When does a Dirac level dive? Critical couplings of an exponential charge in two dimensions

In the continuum in two dimensions (ħ = c = 1, unit mass), the radial Dirac equations are G′ + κG/r = (1 + E − V)F and F′ − κF/r = (1 − E + V)G. Here V = −ζf, with f = (1 − (1 + 22r)e^(−44r))/r. For κ = −1/2, 1/2 and −3/2, bound the ζ at which the lowest level reaches the lower continuum, E = −1. Errors are relative to that ζ.

Bounds are rounded outwards (lower ones down, upper ones up). Errors come from the printed numbers.

At E = −1, eliminating F leaves the form ∫[(G′ + κG/r)²/(ζf) + (2 − ζf)G²] dr, which is positive until the level dives. Completing the square with any y(r) gives ζ ≥ inf L, where L = (2 + y′ − 2κy/r)/((1 + y²)f). Setting the form to zero for a trial G, with averages in G², gives ζ ≤ (1 + √(1 + PK))/P, with P = ⟨f⟩ and K = ⟨(G′/G + κ/r)²/f⟩. From a simple start, and with coefficients from convex optimization, each step adds the term that does best and can be rounded and proved in interval arithmetic, with near ties going to the shorter formula. A few of the others, picked by rank, are compared with it, using unrounded and uncertified optima. The tables give L at a few radii, the lower bound's error, and the time to round and prove it. Errors are measured from the middle of a validated node count's interval.

Take κ = −1/2.
1. With y = 0.8, L = (2 + 0.8/r)/(1.64f) ≥ 0.633, tightest at r ≈ 0.092.
2. Adding r/(0.2 + r) removes 93% of the error. That gain would be 90% as large with ln(1 + 10r) and 41% with e^(−20r). The constant drops out. With y = 2.015r/(0.2 + r), y′ + y/r = 10.075(2 + 5r)/(1 + 5r)² and L ≥ 0.923, tightest at r ≈ 0.041 and 0.41.
3. Adding r e^(−2r) removes 45% of the error. That gain would be 88% as large with r/(0.25 + r²) and 4.5% with r/(0.04 + r²). With y = 2.5r/(0.2 + r) − 1.8r e^(−2r), y′ + y/r = 12.5(2 + 5r)/(1 + 5r)² + 3.6(r − 1)e^(−2r) and L ≥ 0.933, tightest at r ≈ 0.070 and 0.29.
4. Adding r/(0.05 + r) removes 46% of the error. That gain would be 86% as large with ln(1 + 5r) and under 1% with a constant. With y = 3.06r/(0.2 + r) − 3.1r e^(−2r) − 0.125r/(0.05 + r), y′ + y/r = 15.3(2 + 5r)/(1 + 5r)² + 6.2(r − 1)e^(−2r) − 5(1 + 10r)/(1 + 20r)² and L ≥ 0.9386, tightest at r ≈ 0.044 and 0.27.
A node count gives 0.94520 < ζ < 0.94521.
step | L(0.01) | L(0.049) | L(0.14) | L(0.38) | L(1) | error | time
1 | 2.333 | 0.721 | 0.664 | 0.951 | 1.707 | 33% | 10 ms
2 | 0.959 | 0.925 | 0.955 | 0.924 | 1.037 | 2.3% | 40 ms
3 | 1.005 | 0.938 | 0.940 | 0.937 | 1.010 | 1.3% | 70 ms
4 | 0.9535 | 0.9392 | 0.9467 | 0.9447 | 0.9613 | 0.70% | 0.2 s
G = √r e^(−4.7r) has P = 503558/71289 ≈ 7.06361 and K = ⟨4.7²/f⟩ ≈ 4.78204, so ζ ≤ 0.977 (3.4%).

Take κ = 1/2.
1. With y = −0.8, L = (2 + 0.8/r)/(1.64f) ≥ 0.63, tightest at r ≈ 0.092.
2. Adding 1/√r removes 87% of the error. That gain would be 93% as large with r/(0.02 + r). With y = 0.9 − 0.53/√r, y′ − y/r = −0.9/r + 0.795/r^(3/2) and L ≥ 1.135, tightest at r ≈ 0.053.
3. Adding 1/(0.05 + r) removes 67% of the error. That gain would be 92% as large with e^(−10r). With y = 1.44 − 1.18/√r + 0.2258/(0.05 + r), y′ − y/r = −1.44/r + 1.77/r^(3/2) − 4.516(1 + 40r)/(r(1 + 20r)²) and L ≥ 1.186, tightest at r ≈ 0.028, 0.082 and 0.27.
A node count gives 1.21109 < ζ < 1.21110.
step | L(0.01) | L(0.042) | L(0.11) | L(0.31) | L(1) | error | time
1 | 2.33 | 0.77 | 0.64 | 0.87 | 1.71 | 48% | 10 ms
2 | 1.621 | 1.144 | 1.187 | 1.145 | 1.667 | 6.3% | 50 ms
3 | 1.246 | 1.189 | 1.190 | 1.188 | 1.558 | 2.1% | 0.1 s
G = r^(3/2) e^(−8.2r) has P ≈ 5.23766 and K = ⟨(2/r − 8.2)²/f⟩ ≈ 6.40493, so ζ ≤ 1.32 (9.0%). G = r^(5/2) e^(−13r^(1/3)) has P ≈ 4.10716 and K = ⟨(3/r − 13/(3r^(2/3)))²/f⟩ ≈ 3.67560, so ζ ≤ 1.2204 (0.77%).

Take κ = −3/2.
1. With y = 0.9, L = (2 + 2.7/r)/(1.81f) ≥ 1.65, tightest at r ≈ 0.12.
2. Adding r/(0.2 + r) removes 89% of the error. That gain would be 95% as large with ln(1 + 50r). With y = 0.14 + 1.75r/(0.2 + r), y′ + 3y/r = 0.42/r + 8.75(4 + 15r)/(1 + 5r)² and L ≥ 1.881, tightest at r ≈ 0.086 and 0.47.
3. Adding r e^(−10r) removes 69% of the error. That gain would be 97% as large with r/√(0.01 + r²). The constant drops out. With y = 1.89r/(0.2 + r) + 2.13r e^(−10r), y′ + 3y/r = 9.45(4 + 15r)/(1 + 5r)² + 4.26(2 − 5r)e^(−10r) and L ≥ 1.9017, tightest at r ≈ 0.087 and 0.33.
A node count gives 1.91100 < ζ < 1.91101.
step | L(0.03) | L(0.08) | L(0.17) | L(0.36) | L(0.9) | error | time
1 | 2.74 | 1.72 | 1.68 | 1.89 | 2.49 | 14% | 10 ms
2 | 2.157 | 1.883 | 1.912 | 1.891 | 1.952 | 1.6% | 70 ms
3 | 1.9667 | 1.9021 | 1.9090 | 1.9019 | 1.9809 | 0.49% | 0.1 s
G = r^(3/2) e^(−10r) has P = 614735/98304 ≈ 6.25341 and K = ⟨10²/f⟩ ≈ 20.1882, so ζ ≤ 1.964 (2.8%). G = r^(5/2) e^(−14r^(1/3)) has P ≈ 5.00876 and K = ⟨(1/r − 14/(3r^(2/3)))²/f⟩ ≈ 14.5914, so ζ ≤ 1.9181 (0.37%).

The local and trial bounds alone prove that κ = −1/2 dives before κ = 1/2, and prove that κ = 1/2 dives before κ = −3/2.